(s + p)⊗t₁ᵤ pseudo-Jahn–Teller model: fifth level of a sector

A level |s⟩ (σz = −1) and three degenerate levels |i⟩ (σz = +1) are mixed by three degenerate vibrations aᵢ. Their number of quanta, N = Σaᵢ†aᵢ, has no cut-off, and in units of one quantum
H = N + 0.1σz + 0.6Σᵢ(|s⟩⟨i| + |i⟩⟨s|)(aᵢ + aᵢ†).
Enclose the fifth-lowest eigenvalue E among the states that H connects to |s⟩ with no quanta.

Bounds are rounded outwards (lower ones down, upper ones up). Gaps come from the printed numbers.

Rotations and reflections leave one state for each N: (Σaᵢ†²)ʲ on the starting state for N = 2j, and Σaᵢ†|i⟩⟨s| on that for N = 2j+1. Raising an |s⟩ state gives Σaᵢaᵢ† = N + 3 as the squared norm, and lowering it gives N. In this chain d(n) = ⟨n|H|n⟩ and β(n) = ⟨n−1|H|n⟩², counting sites from 0.
d(2j) = 2j − 0.1, β(2j) = 0.36(2j).
d(2j+1) = (2j+1) + 0.1 = 2j + 1.1, β(2j+1) = 0.36(2j+3).
Thus d = −0.1, 1.1, 1.9, 3.1, 3.9, 5.1, 5.9, 7.1, … and β = 0, 1.08, 0.72, 1.8, 1.44, 2.52, 2.16, 3.24, ….

For any weight q > 0, a link can lower the energy by at most qψ(n)² + (β/q)ψ(n−1)², by a completed square. So H ≥ diag R, with R(n) = d(n) − q(n) − β(n+1)/q(n+1) and q(0) = 0. For the tail, q(2j) = 0.25(2j) and q(2j+1) = 0.2(2j+3) give
R(2j) = 2j − 0.1 − 0.25(2j) − 1.8 = 1.5j − 1.9,
R(2j+1) = 2j + 1.1 − 0.2(2j+3) − 1.44 = 1.6j − 0.94.
Beyond site 11, R(n) ≥ R(12) = 7.1 ≥ x = 3.723, so there the pivots of H − x, eliminated inwards by p(n) = d(n) − x − β(n+1)/p(n+1), are at least q(n). From q(12) = 3, rounding down:
p(11): 7.377 − 4.32/3 → 5.937
p(10): 6.177 − 4.68/5.937 → 5.388
p(9): 5.377 − 3.6/5.388 → 4.708
p(8): 4.177 − 3.96/4.708 → 3.335
p(7): 3.377 − 2.88/3.335 → 2.513
p(6): 2.177 − 3.24/2.513 → 0.887
p(5): 1.377 − 2.16/0.887 → −1.059
p(4): 0.177 + 2.52/1.059 → 2.556
p(3): −0.623 − 1.44/2.556 → −1.187
p(2): −1.823 + 1.8/1.187 → −0.307
p(1): −2.623 + 0.72/0.307 → −0.278
p(0): −3.823 + 1.08/0.278 → 0.061
With four negative pivots, Sylvester's law of inertia allows at most four levels below x, so E ≥ 3.723.

Cutting the chain after site 11 can only raise each level (Ritz). At x = 3.725, rounding up:
p(11): 7.375 → 7.375
p(10): 6.175 − 4.68/7.375 → 5.541
p(9): 5.375 − 3.6/5.541 → 4.726
p(8): 4.175 − 3.96/4.726 → 3.338
p(7): 3.375 − 2.88/3.338 → 2.513
p(6): 2.175 − 3.24/2.513 → 0.886
p(5): 1.375 − 2.16/0.886 → −1.062
p(4): 0.175 + 2.52/1.062 → 2.548
p(3): −0.625 − 1.44/2.548 → −1.19
p(2): −1.825 + 1.8/1.19 → −0.312
p(1): −2.625 + 0.72/0.312 → −0.317
p(0): −3.825 + 1.08/0.317 → −0.418
Five are negative, so E < 3.725.

Likewise, with more digits and enough sites to converge, for levels 1 to 6:
level | uncoupled | lower | upper
1 | −0.1 | −0.7915 | −0.7914
2 | 1.1 | 0.6141 | 0.6142
3 | 1.9 | 1.7523 | 1.7524
4 | 3.1 | 2.5220 | 2.5221
5 | 3.9 | 3.7237 | 3.7238
6 | 5.1 | 4.5924 | 4.5925
Levels 3 and 4 stay at least 0.769 apart.

Levels 4 to 6 have the mean spacing D ≈ 1.04. Each row is a separate certificate, whose pivots keep more digits than the worked ones.
last site kept | lower (pivots) | upper (chain cut there) | gap/D | time
4 | 2.26 (tail) | 5.02 | 2.7 | 2 ms
5 | 2.60 (tail) | 4.33 | 1.7 | 3 ms
7 | 3.61 | 3.82 | 0.20 | 3 ms
9 | 3.717 | 3.728 | 0.011 | 3 ms
12 | 3.723775 | 3.723788 | 1.3e-5 | 4 ms
14 | 3.723784028 | 3.723784073 | 4.3e-8 | 5 ms
(tail): set by the least R further out.

The uncertified eigenvector's largest weights are 28% on site 6, 20% on site 3 and 16% on site 2, with ⟨N⟩ ≈ 4.68 and ⟨σz⟩ ≈ −0.046.